Stretching zero-point energy of (Z)-1-bromo-1,3-butadiene

Consider the 9 bonds of (Z)-1-bromo-1,3-butadiene (SMILES C=C/C=C\Br), with the dihedral C–C–C–C near 180°, leaving out all other motion: 1 is C–Br (1.898 Å, a = 1.63 Å⁻¹); 2 is C–C (1.344 Å, a = 1.85 Å⁻¹); 3 is C–C (1.455 Å, a = 1.82 Å⁻¹); 4 is C–C (1.344 Å, a = 1.85 Å⁻¹); 5 is C–H (1.091 Å, a = 1.92 Å⁻¹); 6 is C–H (1.097 Å, a = 1.92 Å⁻¹); 7 is C–H (1.095 Å, a = 1.92 Å⁻¹); 8 is C–H (1.095 Å, a = 1.92 Å⁻¹); 9 is C–H (1.093 Å, a = 1.91 Å⁻¹). With Δrᵢ a bond's extension and aᵢ its Morse parameter, let xᵢ = aᵢΔrᵢ ∈ ℝ, pᵢ = −i∂/∂xᵢ and yᵢ = 1 − exp(−xᵢ). Wilson's kinetic matrix and B3LYP/def2-SVP force constants, rounded and without couplings under 0.4%, give symmetric matrices g and f. In cm⁻¹, H = p·gp + y·fy, with

p·gp = 4.3p₁² + 9.62(p₂² + p₄²) + 9.31p₃² + 66.8(p₅² + p₆² + p₇² + p₈²) + 66.1p₉² − 4.9(p₁p₂ + p₄p₇) − 3.3p₁p₅ − 5.8p₂p₃ − 5.4p₂p₅ − 4.3p₂p₆ − 5.2(p₃p₄ + p₄p₈ + p₄p₉) − 4.4(p₃p₆ + p₃p₇) − 4.7p₈p₉,
y·fy = 29200y₁² + 69100y₂² + 42200y₃² + 69900y₄² + 38900(y₅² + y₉²) + 37200y₆² + 37800y₇² + 37900y₈² + 7100y₁y₂ − 420y₁y₃ + 470y₁y₄ + 810y₁y₅ − 380y₁y₆ + 7800y₂y₃ − 2400y₂y₄ + 440y₂y₅ + 990y₂y₆ − 570y₂y₇ + 7600y₃y₄ + 930y₃y₆ + 940y₃y₇ + 1000y₄y₇ + 1100y₄y₈ + 780y₄y₉.

Bound its lowest eigenvalue E. All claims are about this model, not about experiment.

Bounds, including any figure marked "at least", are rounded outwards (lower ones down, upper ones up); within lower bounds, ε and d·η/2 are rounded up, and the bonds' energies down. The percentages below come from the printed numbers.

Uncoupled, each bond would be a Morse oscillator with energy √(gᵢᵢfᵢᵢ) − gᵢᵢ/4, in all 353.269 + 812.912 + 624.475 + 817.618 + 1595.293 + 1559.676 + 1572.337 + 1574.438 + 1586.999 = 10497.017. Since |2gᵢⱼpᵢpⱼ| ≤ ε(gᵢᵢpᵢ² + gⱼⱼpⱼ²) for ε = |gᵢⱼ|/√(gᵢᵢgⱼⱼ), and likewise for f, paying for the cross terms leaves the shares (0.521, 0.12, 0.24, 0.421, 0.795, 0.826, 0.814, 0.861, 0.86) of the gᵢᵢ and (0.889, 0.808, 0.827, 0.877, 0.982, 0.972, 0.972, 0.989, 0.992) of the fᵢᵢ. So E ≥ 240.59 + 253.58 + 278.68 + 497.26 + 1411.02 + 1398.68 + 1399.85 + 1453.89 + 1466.87 = 8400.42, and with one quantum in bond 1 the next level is at least 8878.25.

Completing a square with any vector field F(x) gives p·gp ≥ div F − F·g⁻¹F. Take F = N(y − η) for a matrix N with diagonal d, so that div F = Σdᵢ(1 − yᵢ), and put η = f⁻¹d/2. What remains is a quadratic form, and

E ≥ tr N − d·η/2 whenever f − Nᵀg⁻¹N ⪰ 0.

For N = diag(196.8, 440.6, 325.7, 526.4, 1476.9, 1446.3, 1455.4, 1490.4, 1500.6) that matrix has the pivots 18100, 40200, 27000, 36000, 3570, 3210, 3070, 2920, 2.06, and E ≥ 8859.1 − 73.27. The choice N = √(gf) makes the matrix vanish. Its trace is half the sum of the harmonic frequencies 630.1, 1079.4, 1625.4, 1666.9, 3143.9, 3155.8, 3183.2, 3229.6, 3252.2, which before their rounding is at least 10483.20. It has d = (331.77, 790.37, 593.98, 803.15, 1610.37, 1574.70, 1587.14, 1589.64, 1602.08) and η = (0.00491, 0.00510, 0.00567, 0.00508, 0.0206, 0.0211, 0.0209, 0.0209, 0.0205), whose unrounded values give d·η/2 ≤ 89.38.

From above, take the product of exp(−bᵢ(1 − mᵢ)xᵢ + bᵢyᵢ), with b = (82.41, 84.75, 67.33, 85.24, 24.13, 23.6, 23.79, 23.82, 24.26) and means ⟨y⟩ = m = (0.00528, 0.00525, 0.00604, 0.00518, 0.0206, 0.0211, 0.0209, 0.0209, 0.0206). Its energy is 5204.33 (kinetic) + 5204.08 (variances) + 90.08 (m·fm). Ritz's method multiplies it by polynomials in y. Each distance below is to the best opposite bound, 10393.82 or 10394.17, relative to the anharmonic correction 89.38.

method | bound | distance | time
N diagonal | ≥ 8785.83 | 1800% | 50 ms
N on bonds that meet (33 entries) | ≥ 10323.0 | 80% | 70 ms
N full (81 entries) | ≥ 10393.82 | 0.39% | 40 ms
degree 0 (1 function) | ≤ 10498.5 | 117% | 60 ms
degree 2 (55 functions) | ≤ 10401.7 | 8.8% | 70 ms
degree 4 (715 functions) | ≤ 10394.69 | 0.97% | 100 ms
degree 6 (5005 functions) | ≤ 10394.17 | 0.39% | 700 ms

Temple's inequality cannot start, since 8878.25 is 1520 below the trial energy. So 10393.82 ≤ E ≤ 10394.17 for (Z)-1-bromo-1,3-butadiene, and the uncoupled value is too high by at least 100.

Forcing some entries of N to zero, and maximizing its trace again, shows what the 5 kinds of pair with the largest |NᵢⱼNⱼᵢ| are worth; the loss is the fall in the lower bound. Couplings are relative to the geometric mean of the diagonal, and the correlation of the y's is the Ritz state's.

pairs | bonds | in g | in f | correlation | loss
(2,3) | C–C, C–C | −0.306 | 0.072 | −0.199 | 160
(3,4) | C–C, C–C | −0.275 | 0.070 | −0.180 | 140
(1,2) | C–Br, C–C | −0.381 | 0.079 | −0.225 | 170
(2,5) | C–C, C–H | −0.107 | 0.004 | −0.053 | 91
(4,9) | C–C, C–H | −0.103 | 0.007 | −0.053 | 96

For other masses, recalculate the full N, and the Ritz value at degree 6 with b and m adapted to the new g. A deuteron on bond 5 makes g₅₅ = 35.99 and 9967.93 ≤ E ≤ 9968.30. A deuteron on bond 6 makes g₆₆ = 35.99 and 9978.23 ≤ E ≤ 9978.60. A deuteron on bond 7 makes g₇₇ = 35.99 and 9974.62 ≤ E ≤ 9974.98. A deuteron on bond 8 makes g₈₈ = 35.99 and 9975.71 ≤ E ≤ 9976.06. A deuteron on bond 9 makes g₉₉ = 35.61 and 9972.30 ≤ E ≤ 9972.65. In this model deuterium therefore prefers bond 5 (C–H), by at least 4.0 cm⁻¹.

Gaps and ratios use the printed bounds unless stated. Intermediate decimals and uncertified values are each rounded from full precision. The final lower bound is that of the full N, kept to eight decimals.